Ground-state phase diagram of the Ising model on the rhombohedral lattice of chains

The infinite rhombohedral lattice of chains consists of the integer points (x, y, z) with x − y ≡ z mod 3, with metric R² = 10x² + 10xy + 10y² + z². Each site has a spin σ = ±1, and H = Σ J σᵢσⱼ + Σ Y σᵢσⱼσₖσₗ, counting each pair once, with couplings labelled by symmetry class. Y acts on every image of the tetrahedron (0,0,0), (1,0,1), (0,1,2), (0,0,3) (6 per site).

class | R² | example | pairs per site
1 | 9 | (0,0,0) to (0,0,3) | 1
2 | 11 | (0,0,0) to (1,0,1) | 3
3 | 14 | (0,0,0) to (0,1,2) | 3

Bound the ground-state energy per site, E₀, for all real J₁, J₂, J₃ and Y.

With spatial averages C = ⟨σᵢσⱼ⟩ and U = ⟨σᵢσⱼσₖσₗ⟩, the energy per site is E = J₁C₁ + 3J₂C₂ + 3J₃C₃ + 6YU. An inequality that holds in every state of a small cluster can be averaged over all the cluster's symmetry images. That makes it a linear constraint on these moments in any configuration, periodic or not. Below, a, b, c, … are the values on a cluster's sites, in order, and brackets give the classes of their pairs.

On the tetrahedron a (0,0,0), b (1,0,1), c (0,1,2), d (0,0,3), add these lines, whose means follow the arrows:
  −ad → −C₁
  bc → C₂
  −abcd → −U
Over 2⁴ states the least sum is −1, so L₁ = 1 − C₁ + C₂ − U ≥ 0.
On the sites of L₁, add:
  ad → C₁
  −bc → −C₂
  −abcd → −U
Over 2⁴ states the least sum is −1, so L₂ = 1 + C₁ − C₂ − U ≥ 0.
On the tetrahedron a (0,0,0), b (1,0,1), c (0,1,2), d (0,0,3) [ad in class 1; ab, bc, cd in 2; ac, bd in 3; abcd in U], ⟨(1−a)(1−b)(1+c)(1+d) + (1+a)(1+b)(1−c)(1−d)⟩ = 2 − 2C₁ + 2C₂ − 4C₃ + 2U, so L₃ = 1 − C₁ + C₂ − 2C₃ + U ≥ 0.
On the sites of L₃, ⟨(1−a)(1+b)(1+c)(1−d) + (1+a)(1−b)(1−c)(1+d)⟩ = 2 + 2C₁ − 2C₂ − 4C₃ + 2U, so L₄ = 1 + C₁ − C₂ − 2C₃ + U ≥ 0.
On the sites of L₃, ⟨(1−a)(1+b)(1−c)(1+d) + (1+a)(1−b)(1+c)(1−d)⟩ = 2 − 2C₁ − 6C₂ + 4C₃ + 2U, so L₅ = 1 − C₁ − 3C₂ + 2C₃ + U ≥ 0.
On the sites of L₃, ⟨(1−a)(1−b)(1−c)(1−d) + (1+a)(1+b)(1+c)(1+d)⟩ = 2 + 2C₁ + 6C₂ + 4C₃ + 2U, so L₆ = 1 + C₁ + 3C₂ + 2C₃ + U ≥ 0.

These enclose a polytope with 6 vertices. As E is linear, its least value at a vertex bounds E₀ from below.

vertex | k with Lₖ = 0 | C₁ | C₂ | C₃ | U | E
I | 1, 2, 3, 4, 5 | 1 | 1 | 1 | 1 | J₁ + 3J₂ + 3J₃ + 6Y
II | 1, 3, 5, 6 | 1 | −1/3 | −1/3 | −1/3 | J₁ − J₂ − J₃ − 2Y
III | 2, 4, 5, 6 | −1 | 1/3 | −1/3 | −1/3 | J₂ − J₁ − J₃ − 2Y
IV | 1, 2, 3, 4, 6 | −1 | −1 | 1 | 1 | 3J₃ + 6Y − J₁ − 3J₂
V | 3, 4, 5, 6 | 0 | 0 | 0 | −1 | −6Y
VI | 1, 2, 5, 6 | 0 | 0 | −1 | 1 | 6Y − 3J₃

Periodic structures realize these:
I: σ = +1 everywhere.
II: σ = −1 only where y ≡ 0 mod 2 (2-site cell).
III: σ = −1 only where x + z ≡ 0 mod 2 (2-site cell).
IV: σ = −1 only where z ≡ 0 mod 2 (2-site cell).
V: σ = +1 only where z ≡ 0 mod 4 (4-site cell).
VI: σ = −1 only where z ≡ 0, 1 mod 4 (4-site cell).

As all 6 are realized, the bound is always exact. A realized vertex is a ground state wherever no adjacent vertex (in brackets) is lower, for example:
IV: J₁ + 3J₂ ≥ 0 (I), J₁ + J₂ ≥ 2J₃ + 4Y (II), J₂ ≥ J₃ + 2Y (III), J₁ + 3J₂ ≥ 3J₃ + 12Y (V), J₁ + 3J₂ ≥ 6J₃ (VI).
V: J₁ + 3J₂ + 3J₃ + 12Y ≥ 0 (I), J₁ + 4Y ≥ J₂ + J₃ (II), J₂ + 4Y ≥ J₁ + J₃ (III), 3J₃ + 12Y ≥ J₁ + 3J₂ (IV).
VI: J₁ + 3J₂ + 6J₃ ≥ 0 (I), J₁ + 2J₃ ≥ J₂ + 8Y (II), J₂ + 2J₃ ≥ J₁ + 8Y (III), 6J₃ ≥ J₁ + 3J₂ (IV).

The last table starts from the box in which each moment has its own range, and admits the Lₖ by cluster size. It counts the region's vertices and those that a structure realizes. The searches whose results were kept took 0.1 s, with candidate clusters and inequalities already listed.

inequalities | vertices | realized | relative volume
none | 16 | 2 | 18.0
up to 4 sites | 6 | 6 | 1.00